Quantum Max Cut on a graph with 7 vertices and 16 edges

On 7 qubits, hᵢⱼ = (1 − SWAPᵢⱼ)/2 projects on a singlet. Bound the top eigenvalue λ of Σ hᵢⱼ over the 16 edges 1–2, 1–4, 1–7, 2–3, 2–4, 2–6, 2–7, 3–4, 3–5, 3–7, 4–5, 4–6, 4–7, 5–6, 5–7, 6–7.

Bounds are rounded outwards (lower ones down, upper ones up). Percentages come from the printed bounds, and the share of λ that the matching achieves is rounded down.

Any state's score bounds λ from below. A maximum cut, {1,3,6,7} | {2,4,5}, misses 1–7, 2–4, 3–7, 4–5, 6–7, and scores 11/2 as a product state. Singlets on the matching 1–7, 2–6, 3–5 leave 1/4 on the other edges, and score 3 + 13/4 = 6.25.

From above, a star of d edges has Σh ≤ (d+1)/2, so the positive parts of 2⟨h⟩ − 1 form a fractional matching. Its dual, yᵢ + yⱼ ≥ 1 with y = 1/2 on every vertex, gives λ ≤ (16 + 3.5)/2 = 9.75.

Squares of Hermitian operators are nonnegative, and expand by h² = h and {hᵢⱼ, hᵢₖ} = (hᵢⱼ + hᵢₖ − hⱼₖ)/2. Images are under the 4 symmetries generated by (4 7) and (3 6).
  (9 − 4h₁₂ − 5(h₁₄ + h₁₇))² = 81 − 36h₁₂ − 42.5(h₁₄ + h₁₇) − 10(h₂₄ + h₂₇) − 12.5h₄₇, weight 11
  (8 − 3(h₁₂ + h₂₄ + h₂₇) − 4(h₂₃ + h₂₆))² = 64 − 18(h₁₂ + h₂₄ + h₂₇) − 22(h₂₃ + h₂₆) − 6(h₁₃ + h₁₆ + h₃₄ + h₃₇ + h₄₆ + h₆₇) − 4.5(h₁₄ + h₁₇ + h₄₇) − 8h₃₆, weight 23
  (7 − 3(h₂₃ + h₃₄ + h₃₇) − 4h₃₅)² = 49 − 18(h₂₃ + h₃₄ + h₃₇) − 22h₃₅ − 4.5(h₂₄ + h₂₇ + h₄₇) − 6(h₂₅ + h₄₅ + h₅₇), weight 17, 2 images
  (7 − 3(h₁₄ + h₃₄ + h₄₅ + h₄₆ + h₄₇) − 2h₂₄)² ≤ 49 − 12(h₁₄ + h₃₄ + h₄₅ + h₄₆ + h₄₇) − 9h₂₄ − 3(h₁₂ + h₂₃ + h₂₆ + h₂₇) − 4.5(h₁₇ + h₃₅ + h₃₇ + h₅₆ + h₅₇ + h₆₇) (non-edges dropped), weight 23, 2 images
  (2 − (h₃₅ + h₄₅ + h₅₆ + h₅₇))² = 4 − 1.5(h₃₅ + h₄₅ + h₅₆ + h₅₇) − 0.5(h₃₄ + h₃₆ + h₃₇ + h₄₆ + h₄₇ + h₆₇), weight 246
The weighted sum is ≥ 0, with constant 11×81 + 23×64 + 2×17×49 + 2×23×49 + 246×4 = 7267. Dropping non-edges, each coefficient of −h should reach 950:
  1–2: 11×36 + 23×18 + 2×23×3 = 948, short by 2
  1–4, 1–7: 11×42.5 + 2×23×4.5 + 23×12 = 950.5
  2–3, 2–6: 23×22 + 17×18 + 2×23×3 = 950
  2–4, 2–7: 11×10 + 23×18 + 2×17×4.5 + 23×9 + 23×3 = 953
  3–4, 3–7, 4–6, 6–7: 23×6 + 17×18 + 23×12 + 23×4.5 + 246×0.5 = 946.5, short by 3.5 each
  3–5, 5–6: 17×22 + 2×23×4.5 + 246×1.5 = 950
  4–5, 5–7: 2×17×6 + 23×12 + 23×4.5 + 246×1.5 = 952.5
  4–7: 11×12.5 + 23×4.5 + 2×17×4.5 + 2×23×12 + 246×0.5 = 1069
Since h ≤ 1, λ ≤ (7267 + 16)/950 < 7.6664.

Diagonalization certifies 7.24059 ≤ λ ≤ 7.24060. Measured from the lower end, the stars are 35% off and these squares 5.9%. At level k of a hierarchy, a semidefinite program finds the best sum of squares of degree-k polynomials in Paulis or swaps:
  Pauli level 1 (12 moments): λ ≤ 9.2805, 28% off
  swap level 1 (53 moments): λ ≤ 7.3779, 1.9% off
  Pauli level 2 (53 moments): λ ≤ 7.3617, 1.7% off
  swap level 2 (89 moments, 0.6 s): λ ≤ 7.24060, <0.001% off

Uncertified ⟨h⟩ at swap level 1 (in brackets, the top eigenstate), for one edge of each symmetry class: 0.39 (0.41) on 1–2, 0.69 (0.63) on 1–4, 0.66 (0.63) on 2–3, 0.27 (0.26) on 2–4, 0.45 (0.52) on 3–4, 0.50 (0.29) on 3–5, 0.47 (0.57) on 4–5, 0.004 (0.00) on 4–7. The relaxation puts 7.750 on the 21 pairs within {1…7}, where a total spin ≥ 1/2 allows (7 − 1)(7 + 3)/8 = 7.5. That constraint alone gives 7.24060, closing over 99% of the gap.

Total spin 7/2 scores 0. For each lower total spin S, the top eigenvalue, and its bound from swap level 1 with ⟨hS²⟩ = S(S+1)⟨h⟩ imposed:
  S = 5/2, irrep [6,1], dimension 7 − 1 = 6: 3.5; bound 3.501
  S = 3/2, irrep [5,2], dimension 21 − 7 = 14: 6; bound 6.001
  S = 1/2, irrep [4,3], dimension 35 − 21 = 14: x/2 ≈ 7.241, where x³ − 38x² + 478x − 1990 = 0; bound 7.241
Only S = 1/2 has a bound reaching λ.

By the printed squares alone, the matching achieves 6.25/7.6664 ≥ 81.5% of λ.